Interstitial ordering on the hexagonal lattice of chains, with a hard core, V₄, V₅ and V₆

The infinite hexagonal lattice of chains consists of the integer points (x, y, z), with metric R² = 3x² + 3xy + 3y² + 2z². Each site has an occupation n = 0 or 1, and H = Σ V nᵢnⱼ, counting each pair once, with couplings labelled by symmetry class. No two particles may form a pair of class 1, 2 or 3. The particles model guest atoms in the octahedral holes of an hcp metal, ignoring any lower symmetry of the host.

class | R² | example | pairs per site
1 | 2 | (0,0,0) to (0,0,1) | 1
2 | 3 | (0,0,0) to (1,0,0) | 3
3 | 5 | (0,0,0) to (1,0,1) | 6
4 | 8 | (0,0,0) to (0,0,2) | 1
5 | 9 | (0,0,0) to (1,1,0) | 3
6 | 11 | (0,0,0) to (1,0,2), Δz = ±2 | 6

Bound the least energy per site E₀ at each filling θ from 0 to close packing, for (V₄, V₅, V₆) = (12, −3, 8), (20, −10, 3), (4, 3, −2), (8, 1, 3), (−20, 6, 19) and (6, 1, −2).

With spatial averages θ = ⟨n⟩ and P = ⟨nᵢnⱼ⟩, the energy per site is E = V₄P₄ + 3V₅P₅ + 6V₆P₆. An inequality that holds in every state of a small cluster can be averaged over all the cluster's symmetry images. That makes it a linear constraint on these moments in any configuration, periodic or not. Below, a, b, c, … are the values on a cluster's sites, in order, and brackets give the classes of their pairs. Coexisting domains of two structures attain the chord between their points (θ, E). Kanamori's method proves a chord to be E₀ by writing E minus the chord as a sum of nonnegative terms.

For (12, −3, 8), E = 12P₄ − 9P₅ + 48P₆. A search of periodic cells suggests these structures, with moments (θ, P₄, P₅, P₆):
I: the empty lattice; (0, 0, 0, 0); E = 0
II: particles only at (0,0,0), with periods (1,1,0), (−1,2,0), (0,0,3) (9-site cell); (1/9, 0, 1/9, 0); E = −1
III: particles only where 2x − 2y + 3z ≡ 0 mod 6 (6-site cell); (1/6, 1/6, 1/6, 0); E = 1/2

On the pair a (0,0,0), b (1,1,0) [in class 5], L₁ = ⟨b(1−a)⟩ = θ − P₅ ≥ 0.
Chord I–II is exact, as E + 9θ = 9L₁ + 12P₄ + 48P₆ ≥ 0.
On the 9-site cluster a (0,0,0), b (1,0,0), c (0,1,0), d (0,0,1), e (1,0,1), f (0,1,1), g (0,0,2), k (1,0,2), l (0,1,2) [ab, ac, ad, ae, af, bc, bd, be, bf, cd, ce, cf, de, df, dg, dk, dl, ef, eg, ek, el, fg, fk, fl, gk, gl, kl excluded; ag, bk, cl in class 4; ak, al, bg, bl, cg, ck in 6], the integer N = a+b+c+d+e+f+g+k+l has ⟨N⟩ = 9θ and ⟨N²⟩ = 9θ + 6P₄ + 12P₆, so (N−1)(N−2) ≥ 0 gives L₂ = 1 − 9θ + 3P₄ + 6P₆ ≥ 0.
Chord II–III is exact, as E − (27θ − 4) = 9L₁ + 4L₂ + 24P₆ ≥ 0.
On the tetrahedron a (0,0,0), b (1,0,0), c (0,1,0), d (0,0,2) [ab, ac, bc excluded; ad in 4; bd, cd in 6], N = a+b+c−d has ⟨N⟩ = 2θ and ⟨N²⟩ = 4θ − 2P₄ − 4P₆, so N(N−1) ≥ 0 gives L₃ = θ − P₄ − 2P₆ ≥ 0.
Also 1/6 − θ = (1/6)L₂ + (1/2)L₃, so III is close-packed.

So at chemical potential μ the ground state has θ = 1/9 for −9 < μ < 27. A linear program at fixed θ also bounds E₀, starting from the range that the one-site moment leaves each term alone (Fréchet's inequalities). The table gives its bound at the θ of II and III as larger clusters are admitted, and the worst gap there, relative to |E| = 1 of II.

θ | 1/9 | 1/6 | gap
each term alone (Fréchet) | −1 | −3/2 | 200%
plus L on ≤ 4 sites | −1 | −3/2 | 200%
plus L on ≤ 9 sites | −1 | 1/2 | 0

For (20, −10, 3), E = 20P₄ − 30P₅ + 18P₆. The candidates are:
I: θ = 0, E = 0
II: θ = 1/9, E = −10/3
IV: particles only where 2x − 2y − z ≡ 0 mod 6 (6-site cell); (1/6, 0, 1/6, 1/12); E = −7/2

Chord I–II is exact, as E + 30θ = 30L₁ + 20P₄ + 18P₆ ≥ 0.
Chord II–IV is exact, as E − (−3θ − 3) = 30L₁ + 3L₂ + 11P₄ ≥ 0.
So θ = 1/9 for −30 < μ < −3. At θ = 1/6 the linear program's bound, with Fréchet's inequalities always kept, drops from −7/2 to −5 without L₂. No other single L matters there.

For (4, 3, −2), E = 4P₄ + 9P₅ − 12P₆. The candidates are:
I: θ = 0, E = 0
V: particles only at (0,0,0), with periods (1,0,2), (−1,0,2), (0,2,0) (8-site cell); (1/8, 0, 0, 1/24); E = −1/2
VI: particles only where 3x − y + 2z ≡ 0 mod 7 (7-site cell); (1/7, 0, 1/21, 1/21); E = −1/7
IV: θ = 1/6, E = 1/2

On the tetrahedron a (0,0,0), b (0,1,0), c (1,1,0), d (1,0,2) [ab, bc excluded; ac in 5; ad, bd, cd in 6], N = a+b+c−d has ⟨N⟩ = 2θ and ⟨N²⟩ = 4θ + 2P₅ − 6P₆, so N(N−1) ≥ 0 gives L₄ = θ + P₅ − 3P₆ ≥ 0.
Chord I–V is exact, as E + 4θ = 4L₄ + 4P₄ + 5P₅ ≥ 0.
On a (0,0,0), b (1,0,0), c (2,0,0), d (0,1,0), e (1,1,0), f (1,−1,1), g (2,−1,1), k (0,0,1), l (1,0,1), m (2,0,1), o (0,1,1), p (1,1,1), r (0,2,1), s (0,0,2), t (1,0,2), u (2,0,2), v (0,1,2), w (1,1,2), add these lines, whose means follow the arrows:
  f + g − (a + c + d + e + k + m + s + u + v + w) − 2(l + o + p + r) → −16θ
  as + cu + dv + ew → 4P₄
  2lr + ae + cd + kp + mo + sw + uv − (fm + gk) → 6P₅
  av + cw + ds + eu − (bv + bw + dt + et) → 0, in class 6
  ap + co + ou + ps − (ag + cf + fu + gs) → 0, in a further class 6′, with R² = 11
  kr + mr − (fp + go) → 0, in a further class 7, with R² = 12
  ar + cr + rs + ru − (dg + ef + fw + gv) → 0, in a further class 8, with R² = 14
Over 226 allowed states the least sum is −2, so L₅ = 1 − 8θ + 2P₄ + 3P₅ ≥ 0.
On a (1,0,−1), b (0,1,−1), c (1,1,−1), d (0,0,0), e (1,0,0), f (2,0,0), g (0,1,0), k (1,1,0), l (0,2,0), m (0,0,1), o (1,0,1), p (2,0,1), r (0,1,1), s (1,1,1), t (0,2,1), u (1,0,2), v (0,1,2), w (1,1,2), add:
  −2(e + g + k + o + r + s) → −12θ
  dk + el + fg + ms + ot + pr → 6P₅
  −(am + ap + bm + bt + cp + ct + du + dv + fu + fw + lv + lw) → −12P₆
Over 192 allowed states the least sum is −2, so L₆ = 1 − 6θ + 3P₅ − 6P₆ ≥ 0.
Chord V–VI is exact, as E − (20θ − 3) = L₅ + 2L₆ + 2P₄ ≥ 0.
Chord VI–IV is exact, as E − (27θ − 4) = L₂ + 3L₆ + P₄ ≥ 0.
So θ = 1/8 for −4 < μ < 20 and θ = 1/7 for 20 < μ < 27.

For (8, 1, 3), E = 8P₄ + 3P₅ + 18P₆. The candidates are:
I: θ = 0, E = 0
VII: particles only at (0,0,0), with periods (2,−1,−1), (1,1,1), (1,−2,1) (9-site cell); (1/9, 0, 0, 0); E = 0
VIII: particles only where x − y + 3z ≡ 0 mod 6 (6-site cell); (1/6, 1/6, 1/18, 0); E = 3/2

Chord I–VII is exact, as E = 8P₄ + 3P₅ + 18P₆ ≥ 0.
On a (0,0,0), b (1,0,0), c (0,1,0), d (1,1,0), e (1,−1,1), f (0,0,1), g (1,0,1), k (2,0,1), l (0,1,1), m (1,1,1), o (0,0,2), p (1,0,2), r (0,1,2), s (1,1,2), add:
  −(a + c + d + e + f + k + m + o + r + s) − 2(b + g + l + p) → −18θ
  2bp + ao + cr + ds → 5P₄
  ek + el + kl → 3P₅
  ap + ar + bo + br + bs + co + cp + cs + dp + dr → 10P₆
Over 74 allowed states the least sum is −2, so L₇ = 2 − 18θ + 5P₄ + 3P₅ + 10P₆ ≥ 0.
Chord VII–VIII is exact, as E − (27θ − 3) = L₂ + L₇ + 2P₆ ≥ 0.
So θ = 1/9 for 0 < μ < 27. At θ = 1/6 the linear program's bound drops from 3/2 to 13/10 without L₂ and 4/3 without L₇. No other single L matters there.

For (−20, 6, 19), E = −20P₄ + 18P₅ + 114P₆. The candidates are:
I: θ = 0, E = 0
IX: particles only at (0,0,0), with periods (0,0,2), (2,0,0), (0,2,0) (8-site cell); (1/8, 1/8, 0, 0); E = −5/2
VIII: θ = 1/6, E = −7/3

Chord I–IX is exact, as E + 20θ = 20L₃ + 18P₅ + 154P₆ ≥ 0.
On a (1,0,0), b (2,0,0), c (0,1,0), d (1,1,0), e (2,1,0), f (0,2,0), g (1,2,0), k (1,0,1), l (2,0,1), m (0,1,1), o (1,1,1), p (2,1,1), r (0,2,1), s (1,2,1), add:
  −(a + b + c + e + f + g + k + l + m + p + r + s) − 2(d + o) → −16θ
  ae + af + bc + bg + cg + ef + kp + kr + lm + ls + ms + pr → 12P₅
Over 67 allowed states the least sum is −2, so L₈ = 1 − 8θ + 6P₅ ≥ 0.
Chord IX–VIII is exact, as E − (4θ − 3) = 20L₃ + 3L₈ + 154P₆ ≥ 0.
So θ = 1/8 for −20 < μ < 4.

For (6, 1, −2), E = 6P₄ + 3P₅ − 12P₆. The candidates are:
I: θ = 0, E = 0
V: θ = 1/8, E = −1/2
IV: θ = 1/6, E = −1/2

On a (0,0,0), b (1,0,0), c (0,1,0), d (1,1,0), e (1,0,2), f (0,1,2) [ab, ac, bc, bd, cd, ef excluded; be, cf in 4; ad in 5; ae, af, bf, ce, de, df in 6], N = a+b+c+d−e−f has ⟨N⟩ = 2θ and ⟨N²⟩ = 6θ − 4P₄ + 2P₅ − 12P₆, so N(N−1) ≥ 0 gives L₉ = 2θ − 2P₄ + P₅ − 6P₆ ≥ 0.
Chord I–V is exact, as E + 4θ = 2L₄ + L₉ + 8P₄ ≥ 0.
Chord V–IV is exact, as E + 1/2 = (1/2)L₆ + (3/2)L₉ + 9P₄ ≥ 0.
So θ = 1/8 for −4 < μ < 0. At θ = 1/8 the linear program's bound drops from −1/2 to −9/16 without L₉. No other single L matters there.

The searches whose results were kept took 0.5 s, with candidate clusters and inequalities already listed.